Raising a lower bound a few operators at a time: 6 electrons in 5 orbitals of oxaziridine with its C–O bond stretched to 1.80 Å

Oxaziridine (CH₃NO, SMILES C1NO1), with its C–O bond stretched from 1.38 to 1.80 Å. Bond lengths in Å: C–H5 1.08. We keep 6 electrons in 5 localized RHF/def2-SVP orbitals, and freeze the other 18. Filled in the mean field: 1 = σ(C–H5), 2 = p(C) + p(O), 3 = p(O). Empty: 4 = σ*(C–O), 5 = σ*(C–H5).

Let a_p and b_p remove an up and a down electron from orbital p, and E_pq = a_p†a_q + b_p†b_q. Then H = Σ h_pq E_pq + ½ Σ (pq|rs) (E_pq E_rs − δ_qr E_ps) is defined by these rounded integrals, with h_pq = h_qp and (pq|rs) = (qp|rs) = (rs|pq). Any others are set to zero. That can drop small repulsion integrals, apart from their mean field, which we add to h. With that and the rounding, this H is only a model of the active space. Energies are in millihartree.
h11 = −2561, h22 = −2870, h33 = −2952, h44 = −2345, h55 = −1614, h12 = −69, h13 = 22, h14 = −104, h15 = −144, h23 = 11, h24 = 258, h25 = −15, h34 = −2, h35 = −11, h45 = −47
(11|11) = 721, (11|22) = 298, (11|33) = 243, (11|44) = 445, (11|55) = 647, (22|22) = 602, (22|33) = 609, (22|44) = 476, (22|55) = 291, (33|33) = 787, (33|44) = 441, (33|55) = 239, (44|44) = 560, (44|55) = 434, (55|55) = 638
(12|12) = 9, (14|14) = 33, (15|15) = 152, (23|23) = 30, (24|24) = 124, (25|25) = 5, (34|34) = 14, (45|45) = 24
(11|13) = 6, (11|14) = 4, (11|15) = 14, (11|23) = −5, (11|24) = 93, (11|25) = 7, (11|34) = −3, (11|35) = −4, (11|45) = 6, (22|12) = 11, (22|13) = −2, (22|14) = 27, (22|15) = 43, (22|24) = −118, (22|25) = 3, (22|34) = 2, (22|35) = 5, (22|45) = 13, (33|12) = 7, (33|13) = −2, (33|14) = 24, (33|15) = 25, (33|24) = −163, (33|34) = 3, (33|35) = 9, (33|45) = 11, (44|12) = 10, (44|14) = 20, (44|15) = 101, (44|24) = 24, (44|25) = 5, (44|45) = 7, (55|13) = 5, (55|14) = 2, (55|15) = −6, (55|23) = −4, (55|24) = 89, (55|25) = 6, (55|34) = −2, (55|35) = −4, (55|45) = 3
(12|14) = 16, (12|15) = 2, (12|24) = 3, (12|25) = 5, (12|45) = 11, (13|14) = −2, (14|15) = 3, (14|24) = −2, (14|25) = 10, (14|45) = 24, (15|24) = 32, (15|25) = −2, (15|35) = 3, (15|45) = −4, (23|34) = −16, (23|45) = −2, (24|25) = 4, (24|35) = −4, (25|45) = 10

E₀ is the lowest energy of this finite-basis H for 6 electrons with total spin 0. ⟨H⟩ is linear in the moments γ_pq = ⟨E_pq⟩ and Γ(pq|rs) = ⟨E_pq E_rs⟩ − δ_qr γ_ps, the spin-free one- and two-electron reduced density matrices (RDMs). As H is real, we can take the state to be real, with γ_pq = γ_qp and Γ(pq|rs) = Γ(rs|pq) = Γ(qp|sr). Minimizing ⟨H⟩ over all values of the moments that meet a chosen set of necessary conditions is a semidefinite program, and gives a lower bound (the variational 2-RDM method, or bootstrap).

Our operators are the excitations E_pq, the triplet excitations M_pq = √6 b_p†a_q, the singlet pairs S_pq = b_q a_p + b_p a_q, the triplet pairs T_pq = √6 a_q a_p, the hole pairs S† and T†, and c_p = √2 a_p and c†. The square roots only clear fractions. Averaging a state over all directions of its spin leaves γ and Γ unchanged, so we always do so, for trial states too. Then γ and Γ determine the averages of our operators' products. Normal ordering gives
⟨S_pq†S_rs⟩ = Γ(pr|qs) + Γ(ps|qr)
⟨T_pq†T_rs⟩ = Γ(pr|qs) − Γ(ps|qr)
For holes, add 2δ_pq w_rs + 2δ_rs w_pq − δ_ps w_rq − δ_rq w_ps to each Γ(pq|rs), where w = δ − γ.

The N-representability conditions that we impose are:
- Sum rules, two for the number of electrons and one for the total spin: Σ γ_pp = 6, Σ_r Γ(pq|rr) = 5γ_pq and Σ_r Γ(pr|rq) = −γ_pq.
- Box bounds: 0 ≤ γ_pp ≤ 2, 0 ≤ Γ(pp|qq) ≤ 4, and any other γ is within ±1 and Γ within ±2.
- ⟨A†A⟩ ≥ 0 for each single operator A above.
- The square O†O has ⟨O†O⟩ ≥ 0 for every real combination O of the operators in a chosen basis, so that their moment matrix ⟨A†B⟩ is positive semidefinite. It has a block for each type of operator, and the constant 1 counts as type E. Complete blocks give the P (S, T), Q (S†, T†) and G (E, M) conditions.

This H is small enough to diagonalize, so we do that first. To make a trial state, we take the main kets of the exact lowest state, and optimize and round their amplitudes. This trial state, which we don't normalize, gives an upper bound. In its kets, pq creates the singlet pair a_p†b_q† + a_q†b_p†, and pp creates a_p†b_p†.
ψ = 200|11 22 33⟩ − 30|11 33 44⟩ − 17|22 33 55⟩ + 9|11 24 33⟩ − 5|15 24 33⟩ − 4|22 33 44⟩ − 3|14 25 33⟩ + 3|33 44 55⟩ − 2|11 22 44⟩ − 2|12 33 44⟩ + 2|15 33 44⟩ − |24 33 55⟩
Its energy is U ≈ −10168.023, and its correlation energy, counted from its first ket, is 34. The orbitals hold 1.98, 1.95, 2.00, 0.05 and 0.02 electrons. By the gap we mean U minus the lower bound, and by a gain or loss a rise or fall of the lower bound. We also solve with complete blocks beforehand, and use that bound and E₀ to judge our progress and decide when to stop.

We start with these operators in the basis:
Complete blocks: E, M
The bound is then −10174.26.

At each step we look for single operators or small groups that would rule out the current minimizer, and shortlist them, mainly by cheap estimates that use ψ. We try each candidate by solving again, and keep the one that raises the bound most per operator. Those that we show or work through are picked afterwards: the winner, and a sample that favours large gains and violations. Choices are made before rounding, and ties or very near ties are broken arbitrarily. Gains, losses and computed bounds follow from the rounded gaps, so a very small gain or loss shows as zero. Moments, matrix entries, weights and other diagnostics are each rounded from unrounded values, so they can disagree in the last digits, or show as zero when small. Numbers are computed in floating point unless they are called proved. Proved bounds are rounded outwards, and the windows between them come from the printed numbers, as do percentages. By the minimizer we mean the optimal moments, taken near their analytic centre if they aren't unique.

The dual solution is a certificate: it writes ⟨H⟩ as the bound plus nonnegative terms, such as weighted squares. A term's slack is its value in ψ, so the slacks add up to the gap and show where the bound, or ψ, falls short. In a tight certificate, an operator's square can therefore have a large weight only if the operator nearly annihilates ψ. A certificate's split into squares isn't unique, so squares that we quote in different places can come from different splits. If a square averages to −v at the minimizer, forcing it up to zero should raise the bound by about kv²/2, where k is its stiffness. A new operator often gains more than that, since it allows other squares too. One extra solve gives the stiffness of every square: 1/k = gᵀ(∇²Φ)⁻¹g, where g is the gradient of that average with respect to the independent moments, and Φ = −μ Σ log det is the interior-point solver's barrier, summed over the blocks and scalar inequalities, at the central path's point with μ = gap/200.

Step 1. The gap is 6.24. We try 22 candidates, and show 8.
Terms with most slack, taking at most one from each block: the square of E14 + E45 + 0.45 E12 + 0.7 + … with weight 57 has 1.6; the square of M14 + 0.53 M25 + 0.32 M45 + 0.31 M24 + … with weight 23 has 1.2.
The off-diagonal moments that lower the minimizer's energy most, relative to ψ, are Γ(14|14) = −0.20 (−0.04 in ψ; coefficient 33 in ⟨H⟩, counting every term with this moment), Γ(15|15) = −0.201 (−0.169 in ψ; coefficient 152 in ⟨H⟩), Γ(15|22) = −0.015 (−0.003 in ψ; coefficient 86 in ⟨H⟩) and Γ(25|25) = −0.15 (0.00 in ψ; coefficient 5 in ⟨H⟩).
add | lowest eigenvector of the enlarged matrix | eigenvalue −v | eigenvector's square in ψ | k | kv²/2 | gain
S11, S22, S44 | S44 + 0.1 S22 + 0.1 S11 | −0.027 | 0.026 | 2600 | 0.95 | 1.12
S22, S44, S55 | 0.7 S44 + 0.7 S55 + 0.2 S22 | −0.028 | 0.031 | 300 | 0.12 | 0.13
S11†, S22†, S44† | 0.7 S22† + 0.7 S11† + 0.2 S44† | −0.057 | 0.025 | 340 | 0.55 | 1.14
S11†, S33†, S44† | 0.7 S11† + 0.7 S33† + 0.09 S44† | −0.011 | 0.034 | 370 | 0.02 | 0.05
S11†, S44† | S11† + 0.1 S44† | −0.0026 | 0.054 | 2400 | 0.01 | 0.01
S11†, S44†, S55† | S11† + 0.1 S44† + 0.1 S55† | −0.042 | 0.025 | 2400 | 2.1 | 2.85
S11†, S55† | S11† + 0.1 S55† | −0.0038 | 0.0026 | 7200 | 0.05 | 0.08
S22†, S44† | S22† + 0.2 S44† | −0.011 | 0.0008 | 2400 | 0.15 | 0.20
We keep S11†, S44† and S55†. To see why S11† and S55† go together, note that S11†|22 33 55⟩ = S55†|11 22 33⟩. These kets have amplitudes −17 and 200 in ψ, so they cancel in S11† + 0.085 S55†. Its square averages to 0.0016 in ψ, against 0.030 for S11† alone. The new certificate has S55† in the square of S11† + 0.09 S55† + 0.05 S44†, with weight 158, and its cross terms with S55† supply 57 of the coefficient 152 of Γ(15|15) in ⟨H⟩.

Step 2. The gap is 3.39. We try 22 candidates, and show 9.
Slack in each block or other part of the certificate, leaving out any that rounds to zero: single operators 0.21, E 1.73, M 1.03, S† 0.42.
Terms with most slack: the square of E45 − 0.91 E55 − 0.75 E11 + 1.58 + … with weight 37 has 0.9; the square of S11† + 0.09 S55† + 0.05 S44† with weight 158 has 0.42; the square of M34 + 0.79 M11 − 0.52 M25 − 0.5 M32 + … with weight 25 has 0.35.
Off the diagonal, the energy is lowered most by Γ(24|33) = 0.158 (0.148 in ψ; coefficient −326 in ⟨H⟩), Γ(14|14) = −0.09 (−0.04 in ψ; coefficient 33 in ⟨H⟩), Γ(22|24) = 0.094 (0.088 in ψ; coefficient −236 in ⟨H⟩) and Γ(15|15) = −0.178 (−0.169 in ψ; coefficient 152 in ⟨H⟩).
The minimizer has Γ(14|14) = −0.09 (−0.04 in ψ; coefficient 33 in ⟨H⟩) and Γ(25|25) = −0.07 (0.00 in ψ; coefficient 5 in ⟨H⟩). For A = S22†, B = S11†, C = S44† and D = S55†,
⟨A†A⟩ = 4 − 4γ22 + 2Γ(22|22) = 0.091
⟨A†B⟩ = 2Γ(12|12) = 0.018, ⟨B†B⟩ = 4 − 4γ11 + 2Γ(11|11) = 0.040
⟨A†C⟩ = 2Γ(24|24) = −0.598, ⟨B†C⟩ = 2Γ(14|14) = −0.174, ⟨C†C⟩ = 4 − 4γ44 + 2Γ(44|44) = 3.87
⟨A†D⟩ = 2Γ(25|25) = −0.14, ⟨B†D⟩ = 2Γ(15|15) = −0.36, ⟨C†D⟩ = 2Γ(45|45) = −0.01, ⟨D†D⟩ = 4 − 4γ55 + 2Γ(55|55) = 3.95
So O = A + 0.9B + 0.2C + 0.1D has ⟨O†O⟩ = −0.045, against 0.0069 in ψ.
Adding S22† would give the enlarged matrix the lowest eigenvalue −0.025, whose eigenvector's square has stiffness 260, which suggests a gain of 0.08. It gains 0.14.
Other candidates:
add | eigenvector | −v | in ψ | k | kv²/2 | gain
S11, S55 | S55 + 0.09 S11 | −0.0067 | 0.00011 | 6400 | 0.14 | 0.12
S22, S44, S55 | 0.8 S44 + 0.6 S55 + 0.1 S22 | −0.013 | 0.022 | 270 | 0.02 | 0.02
S22†, S33† | 0.7 S22† + 0.5 S33† + 0.4 S11† + 0.1 S44† + … | −0.039 | 0.0044 | 330 | 0.25 | 0.54
S23† | 0.7 S23† + 0.7 S11† + 0.06 S55† + 0.03 S44† | −0.0029 | 0.0013 | 1000 | <0.01 | 0.00
T15, T24 | 0.9 T15 + 0.3 T24 | −0.0018 | 0.00060 | 3500 | 0.01 | 0.01
T14†, T15†, T24† | 0.9 T24† + 0.4 T15† + 0.08 T14† | −0.0026 | 0.00090 | 2400 | 0.01 | 0.03
T15†, T24† | 0.9 T24† + 0.4 T15† | −0.0024 | 0.00049 | 2400 | 0.01 | 0.01
T23†, T34† | 0.7 T23† + 0.7 T34† | −0.0010 | 0 | 32000 | 0.02 | 0.04
We keep S22† and S33†. Note that S22†|11 33 44⟩ = S44†|11 22 33⟩. These kets have amplitudes −30 and 200 in ψ, so they cancel in S22† + 0.15 S44†. Its square averages to 0.00079 in ψ, against 0.088 for S22† alone. The new certificate has S22† in the square of S22† + 0.37 S33† + 0.16 S44† + 0.14 S11† + …, with weight 36, and its cross terms with S22† supply 24 of the coefficient 124 of Γ(24|24) in ⟨H⟩.

Step 3. The gap is 2.848. We try 22 candidates, and show 7.
The minimizer has Γ(12|54) = −0.005 (−0.002 in ψ; coefficient 22 in ⟨H⟩) and Γ(14|52) = 0.0025 (0.0002 in ψ; coefficient 20 in ⟨H⟩). For A = T15 and B = T24,
⟨A†A⟩ = Γ(11|55) − Γ(15|51) = 0
⟨A†B⟩ = Γ(12|54) − Γ(14|52) = −0.0077, ⟨B†B⟩ = Γ(22|44) − Γ(24|42) = 0.008
So O = A + 0.6B has ⟨O†O⟩ = −0.0064, against 0.00094 in ψ.
Adding T15 and T24 would give eigenvalue −0.0047 and stiffness 6500, so we expect 0.072. They gain 0.129.
Other candidates:
add | eigenvector | −v | in ψ | k | kv²/2 | gain
S11, S24, S55 | 0.9 S55 + 0.4 S24 + 0.08 S11 | −0.0070 | 0.0017 | 1300 | 0.032 | 0.086
S11, S44, S55 | S55 + 0.3 S44 + 0.1 S11 | −0.011 | 0.0061 | 1500 | 0.091 | 0.158
S22, S44, S55 | 0.8 S44 + 0.5 S55 + 0.1 S22 | −0.0069 | 0.017 | 460 | 0.011 | 0.015
S12† | 0.9 S22† − 0.4 S12† + 0.1 S44† − 0.09 S33† + … | −0.00082 | 0.0023 | 15000 | 0.005 | 0.019
S24† | 0.7 S24† + 0.6 S11† − 0.3 S33† − 0.2 S22† + … | −0.0084 | 0.0017 | 970 | 0.034 | 0.088
T15†, T24† | 0.8 T24† + 0.6 T15† | −0.0054 | 0.00062 | 6100 | 0.089 | 0.141
We keep S24†, which puts a singlet pair into p(C) + p(O) and σ*(C–O). Since S24† puts an electron into the nearly full p(C) + p(O), it nearly annihilates ψ, and its square averages to only 0.010 there. The new certificate has S24† in the square of S22† − 0.66 S24† + 0.17 S33† − 0.12 S11† + …, with weight 37, and its cross terms with S24† supply −97 of the coefficient −236 of Γ(22|24) in ⟨H⟩.

Step 4. The gap is 2.760. We try 33 candidates, and show 8.
The minimizer has Γ(14|34) = −0.011 (0.000 in ψ; coefficient 0 in ⟨H⟩). For A = S13†, B = S22† and C = S44†,
⟨A†A⟩ = 2 − γ11 − γ33 + Γ(11|33) + Γ(13|31) = 0.0005
⟨A†B⟩ = 2Γ(12|32) = 0.0000, ⟨B†B⟩ = 4 − 4γ22 + 2Γ(22|22) = 0.0914
⟨A†C⟩ = 2Γ(14|34) = −0.021, ⟨B†C⟩ = 2Γ(24|24) = −0.590, ⟨C†C⟩ = 4 − 4γ44 + 2Γ(44|44) = 3.88
So O = A + 0.8B + 0.13C has ⟨O†O⟩ = −0.0036, against 0.00088 in ψ.
Adding S13† would give eigenvalue −0.0034 and stiffness 1300, so we expect 0.008. It gains 0.034.
Other candidates:
add | eigenvector | −v | in ψ | k | kv²/2 | gain
S11, S22, S44, S55 | 0.7 S55 + 0.7 S44 + 0.1 S22 + 0.09 S11 | −0.034 | 0.0022 | 380 | 0.22 | 0.311
S22, S44, S55 | 0.9 S44 + 0.5 S55 + 0.1 S22 | −0.0062 | 0.015 | 490 | 0.009 | 0.015
S15† | 0.7 S24† + 0.5 S15† − 0.5 S22† + 0.2 S33† + … | −0.0019 | 0.0012 | 5000 | 0.009 | 0.022
S23† | 0.7 S23† + 0.6 S11† + 0.3 S22† + 0.06 S44† + … | −0.0016 | 0.0010 | 2200 | 0.003 | 0.013
T15, T24 | 0.8 T15 + 0.5 T24 | −0.0050 | 0.00074 | 5800 | 0.073 | 0.129
T15†, T24† | 0.8 T24† + 0.6 T15† | −0.0058 | 0.00068 | 5500 | 0.093 | 0.138
T23†, T34† | 0.7 T23† + 0.7 T34† | −0.00073 | 0 | 54000 | 0.014 | 0.056
We keep S11, S22, S44 and S55. Note that S55|22 33 55⟩ = S11|11 22 33⟩. These kets have amplitudes −17 and 200 in ψ, so they cancel in S55 + 0.085 S11. Its square averages to 0.00003 in ψ, against 0.029 for S55 alone. The new certificate has S11 in the square of S55 + 0.31 S44 + 0.1 S11 + 0.05 S22, with weight 27.

Step 5. The gap is 2.449. We try 23 candidates, and show 9.
For A = T23† and B = T45†,
⟨A†A⟩ = 6 − 3γ22 − 3γ33 + Γ(22|33) − Γ(23|32) = 0
⟨A†B⟩ = Γ(24|35) − Γ(25|34) = 0.047, ⟨B†B⟩ = 6 − 3γ44 − 3γ55 + Γ(44|55) − Γ(45|54) = 5.80
So O = A − 0.01B has ⟨O†O⟩ = −0.00036, against 0.00058 in ψ.
Adding T23† and T45† would give eigenvalue −0.00039 and stiffness 250000, so we expect 0.019. They gain 0.052.
Other candidates:
add | eigenvector | −v | in ψ | k | kv²/2 | gain
S12 | 0.9 S55 + 0.4 S44 + 0.09 S11 − 0.015 S12 + … | −0.00039 | 0.00076 | 49000 | 0.004 | 0.009
S13 | 0.9 S55 + 0.3 S44 + 0.1 S11 + 0.014 S13 + … | −0.00037 | 0.00088 | 64000 | 0.004 | 0.010
S24 | 0.7 S55 + 0.7 S24 + 0.07 S11 + 0.06 S44 + … | −0.010 | 0.0014 | 1200 | 0.060 | 0.064
S45 | 0.9 S55 + 0.4 S44 + 0.2 S45 + 0.09 S11 + … | −0.00033 | 0.00070 | 31000 | 0.002 | 0.005
S15† | 0.7 S24† + 0.6 S15† − 0.4 S22† + 0.05 S33† + … | −0.0046 | 0.0012 | 9400 | 0.10 | 0.171
S35† | 0.6 S22† − 0.6 S24† + 0.5 S35† + 0.3 S33† + … | −0.00027 | 0.00021 | 17000 | 0.001 | 0.005
T15, T24 | 0.8 T15 + 0.6 T24 | −0.0071 | 0.00087 | 6900 | 0.17 | 0.260
T15†, T24† | 0.8 T24† + 0.6 T15† | −0.0079 | 0.00078 | 7100 | 0.22 | 0.281
We keep S15†, which puts a singlet pair into σ(C–H5) and σ*(C–H5). Since S15† puts an electron into the nearly full σ(C–H5), it nearly annihilates ψ, and its square averages to only 0.0037 there. The new certificate has S15† in the square of S24† + 0.78 S15† + 0.17 S11† − 0.16 S22† + …, with weight 43, and its cross terms with S15† supply 22 of the coefficient 28 of Γ(11|15) in ⟨H⟩.

Step 6. The gap is 2.278. We try 24 candidates, and show 11.
Terms with most slack: the square of E55 + 0.97 E11 + 0.34 E24 − 2.39 + … with weight 240 has 0.5; the square of M11 + 0.47 M55 + 0.43 M15 − 0.23 M24 + … with weight 55 has 0.23; the square of T24† with weight 126 has 0.16.
(a) The minimizer has Γ(12|54) = −0.0050 (−0.0015 in ψ; coefficient 22 in ⟨H⟩) and γ44 = 0.0531 (0.0514 in ψ). For A = T24† and B = T15†,
⟨A†A⟩ = 6 − 3γ22 − 3γ44 + Γ(22|44) − Γ(24|42) = 0
⟨A†B⟩ = Γ(12|54) − Γ(14|52) = −0.0079, ⟨B†B⟩ = 6 − 3γ11 − 3γ55 + Γ(11|55) − Γ(15|51) = 0.003
So O = A + 0.8B has ⟨O†O⟩ = −0.011, against 0.0012 in ψ.
Adding T15† and T24† would give eigenvalue −0.0065 and stiffness 6300, so we expect 0.13. They gain 0.181.
(b) The minimizer has Γ(15|15) = −0.175 (−0.169 in ψ; coefficient 152 in ⟨H⟩) and Γ(25|45) = 0.0013 (−0.0002 in ψ; coefficient 20 in ⟨H⟩). For A = S55, B = S24 and C = S11,
⟨A†A⟩ = 2Γ(55|55) = 0.03137
⟨A†B⟩ = 2Γ(25|45) = 0.00261, ⟨B†B⟩ = Γ(22|44) + Γ(24|42) = 0.0125
⟨A†C⟩ = 2Γ(15|15) = −0.3493, ⟨B†C⟩ = 2Γ(12|14) = 0.0062, ⟨C†C⟩ = 2Γ(11|11) = 3.961
So O = A − 0.2B + 0.09C has ⟨O†O⟩ = −0.00019, against 0.00060 in ψ.
Adding S24 would give eigenvalue −0.00031 and stiffness 5100, so we expect less than 0.001. It gains 0.001.
Gains from other candidates: S12 → 0.019; S15 → 0.007; S15, S24 and S33 → 0.059; S12† → 0.009; S13† → 0.017; S34† → 0.006; S45† → 0.009; T15 and T24 → 0.155; T23† and T45† → 0.056.
We keep T15† and T24†.

With 13 operators added, the bound is −10170.120 and the gap is 2.097. We stop here, because little is left to gain in this way.

To judge what completing one block would gain, we can add up kv²/2 over the negative eigenvectors that it would have at the last minimizer:
block | lowest eigenvalue | Σ kv²/2 | gain
S | −0.0086 | 0.074 | 0.144
S† | −0.0017 | 0.015 | 0.111
T | −0.00045 | 0.010 | 0.029
T† | −0.0012 | 0.006 | 0.139
Completing every block, which gives all of P, Q and G, would leave a gap of 1.750. Adding the T1 and T2 conditions as well, ⟨O†O + OO†⟩ ≥ 0 for every cubic O, would leave 0.252.

To see which of the first 5 choices still matter, we take each out of the final basis in turn:
operators | gain when added | loss if removed now
S11†, S44†, S55† | 2.85 | 1.87
S22†, S33† | 0.54 | 0.799
S24† | 0.088 | 0.116
S11, S22, S44, S55 | 0.311 | 0.522
S15† | 0.171 | 0.071

Call an orbital full if it holds over 1.5 electrons in ψ, empty if under 0.5, and otherwise half-full. This is what the bound loses when a whole class of operators is taken out of the basis, leaving aside the constant and any linear operators:
block | takes electrons from | puts them into | operators | loss
E | full | full | 9 | 210.7
E | empty | full | 6 | 57.2
E | full | empty | 6 | 23.88
E | empty | empty | 4 | 3.78
M | full | full | 9 | 0.295
M | empty | full | 6 | 3.00
M | full | empty | 6 | 2.45
M | empty | empty | 4 | 0.421
S | full, full | – | 2 | 0.522
S | empty, empty | – | 2 | 0.522
S† | – | full, full | 3 | 2.24
S† | – | empty, full | 2 | 0.131
S† | – | empty, empty | 2 | 1.86
T† | – | empty, full | 2 | 0.181

The sum-of-squares certificate for the conditions that we chose, rounded to rational numbers and verified in exact arithmetic, proves E₀ ≥ −10170.121. These are some of its main squares:
weight | operator | slack
438 | E15 + 0.13 E44 + 0.1 E24 − 0.09 + … | 0.16
375 | E55 + 0.98 E11 + 0.52 E24 − 2.47 + … | 0.49
124 | S11† + 0.09 S22† + 0.09 S55† + 0.05 S44† + … | 0.08
63 | E24 + 0.55 E12 − 0.43 E32 − 0.4 + … | 0.36
60 | M24 − 0.39 M44 + 0.22 M15 − 0.2 M32 + … | 0.06
36 | S22† − 0.76 S24† + 0.34 S33† + 0.12 S44† + … | 0.04
The sum E11 + E55 counts the electrons in σ(C–H5) and σ*(C–H5) together, and that number fluctuates much less than its parts: its variance is 0.0017 in ψ, against 0.031 for E55 alone.

With the trial state, we have proved −10170.121 ≤ E₀ ≤ −10168.023, a window of 2.098, or 6.2% of ψ's correlation energy. Our earlier diagonalization gave E₀ ≈ −10168.275, so the lower bound is off by 1.846 and the upper by 0.252.